Bounds on the lowest ²B₂ and ⁴B₂ levels of Li₂He⁵⁺ (equilateral triangle, R = 1.5 bohr)

Three electrons move in the continuum around fixed nuclei: Li(1), Li(2) and He form an equilateral triangle of side R, where R = 1.5. In atomic units Ĥ = h₁ + h₂ + h₃ + 1/r₁₂ + 1/r₁₃ + 1/r₂₃, with h = −∇²/2 − 3/r_Li(1) − 3/r_Li(2) − 2/r_He. Energies omit the nuclear repulsion, 2·6/1.5 + 9/1.5 = 14. The point group is C2v, with Li(1) at (0, 0.75, −0.32), Li(2) at (0, −0.75, −0.32) and He at (0, 0, 0.97). In each of the sectors ²B₂ (transforming like y) and ⁴B₂, the levels are E₀ ≤ E₁ ≤ …, with each multiplet counted once. Enclose E₀.

Bounds are rounded outwards (lower ones and ρ down, upper ones up). Percentage gaps come from the printed numbers.

The simplest bound unites the centres. With the hydrogen-like g_A = −∇²/2 − 8/r_A, h = (3/8)g_Li(1) + (3/8)g_Li(2) + (1/4)g_He, so dropping the repulsion and filling each g's shells gives at least −72 for doublets (1s² 2s) and −48 for quartets (1s 2s 2p). The states of h below −1.56 are counted by the eigenvalues above 1 of its Birman–Schwinger kernel. Expanding that in 1950 Sturmians, with a bound on the rest, shows that eigenvalue number 29 is at most 0.967, so there are only 28: 12×a₁ + 7×b₂ + 6×b₁ + 3×a₂. Gaussian orbitals |i⟩ approximate those, and 2×b₁ + 3×a₁ + 3×b₂ + a₂ more allow for correlation. Bounds on their residuals prove h ≥ Σ eᵢ|i⟩⟨i| − 1.56(1 − P), where P projects on all 37. These are the main ones used below, with their radius about the centre of charge, their mean inverse distance from each kind of centre (which shows where they sit) and their e:

orbital | √⟨r²⟩ | ⟨1/r_Li(1)⟩ | ⟨1/r_He⟩ | e
1a₁ | 0.888 | 1.74 | 0.76 | −8.243
1b₂ | 0.977 | 1.94 | 0.67 | −7.519
2a₁ | 1.11 | 0.83 | 2.07 | −5.843
1b₁ | 1.28 | 0.83 | 0.72 | −4.331
3a₁ | 1.3 | 1.03 | 0.60 | −3.891
4a₁ | 1.6 | 0.77 | 0.73 | −3.647
2b₂ | 1.5 | 0.76 | 0.85 | −3.563
5a₁ | 1.7 | 0.73 | 0.85 | −3.225
1a₂ | 1.7 | 0.75 | 0.57 | −3.150

Without repulsion a configuration has its bare energy, the sum of its e. Bazley's projection restores part of the repulsion: by Cauchy–Schwarz, 1/r₁₂ is at least the operator that is (Q r₁₂ Q)⁻¹ on a set Q of orbital pairs and 0 elsewhere. One use of it is to split Ĥ into pairs, as half the sum of hᵢ + hⱼ + 2/rᵢⱼ. Each term is then above −14.376 (³B₂) as a triplet and −14.617 (¹A₁) as a singlet. That gives (3/4)(−14.376 − 14.617) ≥ −21.745 for doublets, which have on average 3/2 pairs of each kind, and (3/2)(−14.376) ≥ −21.564 for quartets, whose three pairs are all triplets. With the three projected repulsions kept together, a state with an electron outside P is only known to lie above the other two electrons' bound plus that electron's −1.56. That is a ceiling on the bounds, at −15.455 − 1.56 = −17.015 for doublets and −15.061 − 1.56 = −16.621 for quartets. With all pairs in Q, the sectors with the lowest bounds are:

sector | lowest configuration | bare | configurations | E₀ ≥
²B₂ | (1a₁)² 1b₂ | −8.243 − 8.243 − 7.519 = −24.005 | 4340 | −21.049
²A₁ | 1a₁ (1b₂)² | −8.243 − 7.519 − 7.519 = −23.281 | 4460 | −20.319
²B₁ | (1a₁)² 1b₁ | −8.243 − 8.243 − 4.331 = −20.817 | 4096 | −18.321
²A₂ | 1a₁ 1b₂ 1b₁ | −8.243 − 7.519 − 4.331 = −20.093 | 3976 | −17.873
⁴B₂ | 1a₁ 1b₂ 2a₁ | −8.243 − 7.519 − 5.843 = −21.605 | 1990 | −19.526
⁴A₂ | 1a₁ 1b₂ 1b₁ | −8.243 − 7.519 − 4.331 = −20.093 | 1916 | −17.955
⁴A₁ | 1a₁ 1b₂ 2b₂ | −8.243 − 7.519 − 3.563 = −19.325 | 1960 | −17.398
⁴B₁ | 1a₁ 1b₂ 1a₂ | −8.243 − 7.519 − 3.150 = −18.912 | 1904 | −16.990

The next bare energies in ²B₂ are 1a₁ 1b₂ 2a₁ at −21.605, (1a₁)² 2b₂ at −20.049 and 1a₁ 1b₂ 3a₁ at −19.653. The next bare energies in ⁴B₂ are 1a₁ 1b₂ 3a₁ at −19.653, 1a₁ 1b₂ 4a₁ at −19.409 and 1a₁ 1b₂ 5a₁ at −18.987. With Q limited to pairs of the lowest orbitals (36 s in all), the ceiling and the first two levels' bounds are:

orbitals | ²B₂ ceiling | E₀ ≥ | E₁ ≥ | ⁴B₂ ceiling | E₀ ≥ | E₁ ≥
2 | −17.087 | −21.303 | −20.952 | −16.668 | −20.952 | −19.000
3 | −17.081 | −21.286 | −19.536 | −16.668 | −19.655 | −19.000
4 | −17.079 | −21.282 | −19.535 | −16.668 | −19.655 | −19.000
6 | −17.059 | −21.225 | −19.504 | −16.646 | −19.619 | −18.312
9 | −17.055 | −21.205 | −19.468 | −16.644 | −19.600 | −17.780
13 | −17.050 | −21.185 | −19.443 | −16.641 | −19.578 | −17.571
28 | −17.043 | −21.158 | −19.420 | −16.635 | −19.561 | −17.525
32 | −17.033 | −21.121 | −19.405 | −16.628 | −19.548 | −17.477
37 | −17.015 | −21.049 | −19.365 | −16.621 | −19.526 | −17.454

For a normalized ψ of K symmetrized correlated Gaussians, λ = ⟨Ĥ⟩ is an upper bound and r = (Ĥ − λ)ψ is the residual. If λ < ρ ≤ E₁, then (Ĥ − E₀)(Ĥ − ρ) ≥ 0, which gives Temple's E₀ ≥ λ − ‖r‖²/(ρ − λ). Even with half its kinetic energy, h is certified to stay above −14.1. So with T the electrons' kinetic energy and any s > 0, Ĥ + c ≥ (T + s)/2 for c = 42.3 + s/2. Dividing the product by Ĥ + c discounts the residual's short wavelengths, and gives the weighted bound E₀ ≥ λ − μ(ρ + c)/(ρ − λ) for a certified μ ≥ 2⟨r|(T + s)⁻¹|r⟩. Both norms are rounded up far enough to cover the rounding of λ.

²B₂ has ρ = −19.365, s = 10 and c = 47.3:

K | λ | ‖r‖² | μ | Temple's bound | weighted bound | seconds
2 | −20.199 | 51.8 | 0.820 | −82.4 | −47.666 | 0.2
4 | −20.627 | 46.4 | 0.388 | −57.4 | −29.216 | 0.4
8 | −20.796 | 34.8 | 0.168 | −45.2 | −24.076 | 1
16 | −20.863 | 23.5 | 0.0688 | −36.6 | −22.146 | 2.3
32 | −20.893 | 14.9 | 0.0247 | −30.65 | −21.345 | 6.6
64 | −20.903 | 8.41 | 0.00737 | −26.38 | −21.037 | 21
128 | −20.9061 | 3.69 | 0.00159 | −23.31 | −20.9350 | 81

In the last row ρ − λ = 1.5411, so the weighted bound subtracts 0.00159·27.935/1.5411 ≤ 0.0289.

⁴B₂ has ρ = −17.454, s = 10 and c = 47.3:

K | λ | ‖r‖² | μ | Temple's bound | weighted bound | seconds
4 | −19.324 | 35.0 | 0.238 | −38.1 | −23.123 | 0.3
8 | −19.418 | 24.7 | 0.0837 | −32.0 | −20.690 | 0.7
16 | −19.463 | 16.6 | 0.0357 | −27.73 | −19.994 | 2.0
32 | −19.479 | 9.18 | 0.0110 | −24.02 | −19.642 | 6.2
64 | −19.4836 | 4.48 | 0.00263 | −21.70 | −19.5223 | 22
128 | −19.48468 | 2.53 | 0.000636 | −20.74 | −19.49403 | 72
256 | −19.48491 | 1.59 | 0.000138 | −20.268 | −19.48694 | 310

In the last row ρ − λ = 2.03091, so the weighted bound subtracts 0.000138·29.846/2.03091 ≤ 0.00203.

Here are the lower bounds together. In brackets is each one's gap to the best upper bound, relative to the ionization energy (the ion's ground energy, from a separate trial function, less this level's upper bound: −15.418 + 20.906 = 5.488 for ²B₂) and the mean electron repulsion (2.053 for ⁴B₂).

method | ²B₂ | ⁴B₂
united centres | −72 (931%) | −48 (1389%)
bare | −24.005 (56%) | −21.605 (103%)
pairs | −21.745 (15%) | −21.564 (101%)
Bazley, 37 orbitals | −21.049 (2.6%) | −19.526 (2.0%)
Temple | −23.31 (44%) | −20.268 (38%)
weighted | −20.9350 (0.53%) | −19.48694 (0.099%)
E₀ ∈ | [−20.9350, −20.9061] | [−19.48694, −19.48491]

⁴B₂ − ²B₂ is in [1.41916, 1.45009], and the first row whose bound on ⁴B₂ proves that order is "Bazley, 37 orbitals". Adding 14 for the centres puts ²B₂ above −6.935, at least 4.787 above separated ground-state Li⁺ + Li²⁺ + He²⁺ (at most −(3 − 5/16)² − 9/2 ≤ −11.722, by a screened 1s² trial function). Adding 14 for the centres puts ⁴B₂ above −5.487, at least 5.513 above separated ground-state Li²⁺ + Li²⁺ + He⁺ (−9/2 − 9/2 − 2 = −11). The lowest doublet is ²B₂, as the same methods give ²A₁ ≥ −20.319, ²B₁ ≥ −18.321 and ²A₂ ≥ −17.873. The lowest quartet is ⁴B₂, as the same methods give ⁴A₂ ≥ −17.955, ⁴A₁ ≥ −17.398 and ⁴B₁ ≥ −16.990. The last trial functions have these means, which are not bounds (Σ runs over the electrons or their pairs, and equivalent centres are averaged):

state | kinetic energy | r₁₂ | Σ1/rᵢⱼ | Σ1/r_Li(1) | Σ1/r_He
²B₂ | 11.446 | 1.34 | 2.897 | 5.103 | 2.315
⁴B₂ | 12.180 | 1.61 | 2.053 | 4.450 | 3.509